Four charged spinless bosons on a sphere around a monopole

Four charged spinless bosons move on a continuous sphere of radius R = 3 bohr, pierced evenly by four flux quanta (all Landau levels, no Zeeman term). In units of R and ħ²/mR², and with kinetic momenta π, H = Σ½πᵢ² + ΣV over six pairs, with V = 3/r along the chord r. E is the lowest level with L = 8.

Bounds are rounded outwards (lower ones down, upper ones up). Gaps come from the printed numbers.

Shells l = 2, 3, 4, 5, … have energies 1, 4, 8, 13, … This symmetry first occurs in the configuration (2)⁴, and has 1, 1, 3, 2, 3, 6, 5, … multiplets at kinetic energies 4, 7, 10, 11, 13, 14, 16, … So r ≤ 2 gives E ≥ 4 + 6 × 1.5 = 13.

In Legendre polynomials 1/r = ΣPₖ and r = 4/3 − (4/5)P₁ − (4/21)P₂ − (4/45)P₃ − (4/77)P₄ − … By exchange symmetry and angular momentum J, that state and the first of some other symmetries have these numbers of pairs.
pair | J | ⟨1/r⟩ = ⟨P₀⟩ + ⟨P₁⟩ + … | ⟨r⟩ | L = 8 | L = 6 | L = 5 | L = 0
(2)², symmetric | 0 | 1 − 2/3 + 2/7 − 1/14 + 1/126 = 5/9 | 20/11 | 0 | 0 | 0 | 14/5
(2)², symmetric | 2 | 1 − 1/3 − 3/49 + 2/49 + 1/441 = 286/441 | 2600/1617 | 0 | 15/7 | 3 | 8/7
(2)², symmetric | 4 | 1 + 4/9 + 4/49 + 1/196 + 1/15876 ≈ 1.53124 | 0.961772 | 6 | 27/7 | 3 | 72/35
For L = 8, first order is 4 + 3 × (9.18744), so E ≤ 31.563. Bazley's V ≥ Π(ΠV⁻¹Π)⁻¹Π, with Π projecting on this configuration, puts 1/⟨r⟩ for ⟨1/r⟩, giving 4 + 3 × (6.23848) ≈ 22.715, but the untouched levels start at 7, so only that much is proved.

Projecting V + c on all products under a kinetic cut leaves the others above cut − 6c. For example 1/(V + 2.4) ≈ 0.207 − 0.0726P₁ − 0.0360P₂ − 0.0212P₃ − … Against Rayleigh–Ritz there, relative to the Coulomb shift 18.6:
cut | multiplets | c | lower | upper | gap | time
10 | 2 | 0 | 10.000 | 25.474 | 83% | 7 ms
14 | 10 | 0 | 14.000 | 23.569 | 51% | 30 ms
17 | 21 | 0 | 17.000 | 23.022 | 32% | 50 ms
20 | 45 | 0 | 20.000 | 22.745 | 15% | 80 ms
25 | 97 | 0.4 | 22.332 | 22.644 | 1.7% | 0.14 s
30 | 211 | 1.2 | 22.377 | 22.602 | 1.2% | 0.41 s
37 | 434 | 2.4 | 22.407 | 22.582 | 0.94% | 1.8 s
At the last cut c = 0 would give 22.381. Altogether 22.407 ≤ E ≤ 22.582. In the trial state's main configurations, the projected (and trial) state has weight 0.465 (0.455) in (2)³(3), 0.305 (0.277) in (2)⁴, 0.113 (0.123) in (2)²(3)², 0.063 (0.071) in (2)³(4) and 0.024 (0.031) in (2)²(3)(4), and its pairs average P₁ ≈ −0.008 (−0.018), P₂ ≈ −0.105 (−0.111) and P₃ ≈ −0.024 (−0.030).

The same method encloses those other symmetries' lowest levels.
symmetry | first in | first order | lowest level | against E
L = 6 | (2)⁴ | 4 + 3 × (1.38970 + 5.90621) ≈ 25.888 | [20.62, 20.84] | 1.567 to 1.962 below
L = 5 | (2)⁴ | 4 + 3 × (1.94558 + 4.59372) ≈ 23.618 | [19.39, 19.56] | 2.847 to 3.192 below
L = 0 | (2)⁴ | 4 + 3 × (1.55556 + 0.74117 + 3.14998) ≈ 20.340 | [18.01, 18.17] | 4.237 to 4.572 below